Gap of an Ising-like XXZ ferromagnet on the centred square lattice

Spins ½ sit on the centred square lattice (each corner site has 4 axial bonds and 4 diagonal bonds; each centre site has 4 diagonal bonds). H sums a term h over the bonds: P + (1/2)Q on axial bonds and (1/2)P + (1/4)Q on diagonal bonds, where P projects on |↑↑⟩ − |↓↓⟩ and Q on the singlet. Bound the least nonzero level Δ in the limit of large tori.

All bounds are rounded outwards (lower ones down, upper ones up). The percentage width comes from the printed bounds.

In Pauli matrices, h = 3/8 − (3/8)XX′ + (1/8)YY′ + (1/8)ZZ′ on axial bonds and h = 3/16 − (3/16)XX′ + (1/16)YY′ + (1/16)ZZ′ on diagonal bonds. The two uniform products of |↑⟩ ± |↓⟩ have zero energy, and overlap by 0 per site.

Upper bounds. Call one ground state's spin 0 and the orthogonal spin 1. Then h on axial bonds gives 01 the energy 3/4, with amplitude 1/4 for 01 ↔ 10; h on diagonal bonds gives 01 the energy 3/8, with amplitude 1/8 for 01 ↔ 10. Waves of a few flips become orthogonal to both ground states on large tori. One flip spread evenly over all sites costs 2 × 1 + 4 × 1/2 = 4. The normalized uniform waves of one flip on corner sites and one flip on centre sites have the matrix [[11/2,1/2], [1/2,3/2]], whose lowest level gives Δ ≤ 1.43845. The best one-flip Bloch wave found gives Δ ≤ 1.43845.

Lower bounds come from H² ≥ γH. In H², products of disjoint bonds are ≥ 0, and adjacent ones obey {h,h′} ≥ −c(h + h′), with c set by the worse parity sector of three spins:
axial then axial, on ↑↑↑, ↓↓↑, ↓↑↓, ↑↓↓: h + h′ = [[4,−2,0,−2], [−2,3,−1,0], [0,−1,2,−1], [−2,0,−1,3]]/4, {h,h′} = [[8,−6,4,−6], [−6,4,−3,5], [4,−3,2,−3], [−6,5,−3,4]]/16, c = 1/12
axial then diagonal, on ↑↑↑, ↓↓↑, ↓↑↓, ↑↓↓: h + h′ = [[6,−4,0,−2], [−4,5,−1,0], [0,−1,3,−2], [−2,0,−2,4]]/8, {h,h′} = [[8,−6,4,−6], [−6,4,−3,5], [4,−3,2,−3], [−6,5,−3,4]]/32, c = (−16 + √418)/72 ≤ 0.062
diagonal then diagonal, on ↑↑↑, ↓↓↑, ↓↑↓, ↑↓↓: h + h′ = [[4,−2,0,−2], [−2,3,−1,0], [0,−1,2,−1], [−2,0,−1,3]]/8, {h,h′} = [[8,−6,4,−6], [−6,4,−3,5], [4,−3,2,−3], [−6,5,−3,4]]/64, c = 1/24
Also (1/2)h ≤ h² ≤ h on axial bonds and (1/4)h ≤ h² ≤ (1/2)h on diagonal bonds. So the weakest bonds, the axial ones, are left with γ = 1/2 − 6 × 1/12 − 8 × 0.062 ≈ −0.50, which proves nothing.

Knabe's argument squares the star of bonds at each site, which counts each adjacent pair once and each h² twice. The star of 8 at corner sites has gap ≥ 0.357 and the star of 4 at centre sites has gap (15 − √97)/16 ≥ 0.321. Then the weakest bonds, the axial ones, are left with γ = 0.357 + 0.357 − 1 ≈ −0.29, which proves nothing.
The triangles of bonds have gap (17 − √33)/16 ≥ 0.703. Square each instead, correct the count of h², and pay c for the adjacent pairs left over. Then the weakest bonds, the axial ones, are left with γ = 2 × 0.703 − 1 − 6 × 1/12 − 4 × 0.062 ≈ −0.34, which proves nothing.

A semidefinite program instead splits H² − γH, sharing out its nearby products and each P and Q among clusters so that every cluster's operator is ≥ 0:
clusters added | shapes so far | unknown weights | Δ ≥ | seconds
three connected sites | 7 | 18 | 0.755 | 0.05
a site with its neighbours and all their mutual bonds | 9 | 54 | 1.43844 | 4

So 1.43844 ≤ Δ ≤ 1.43845, a width of under 0.001% of the upper bound.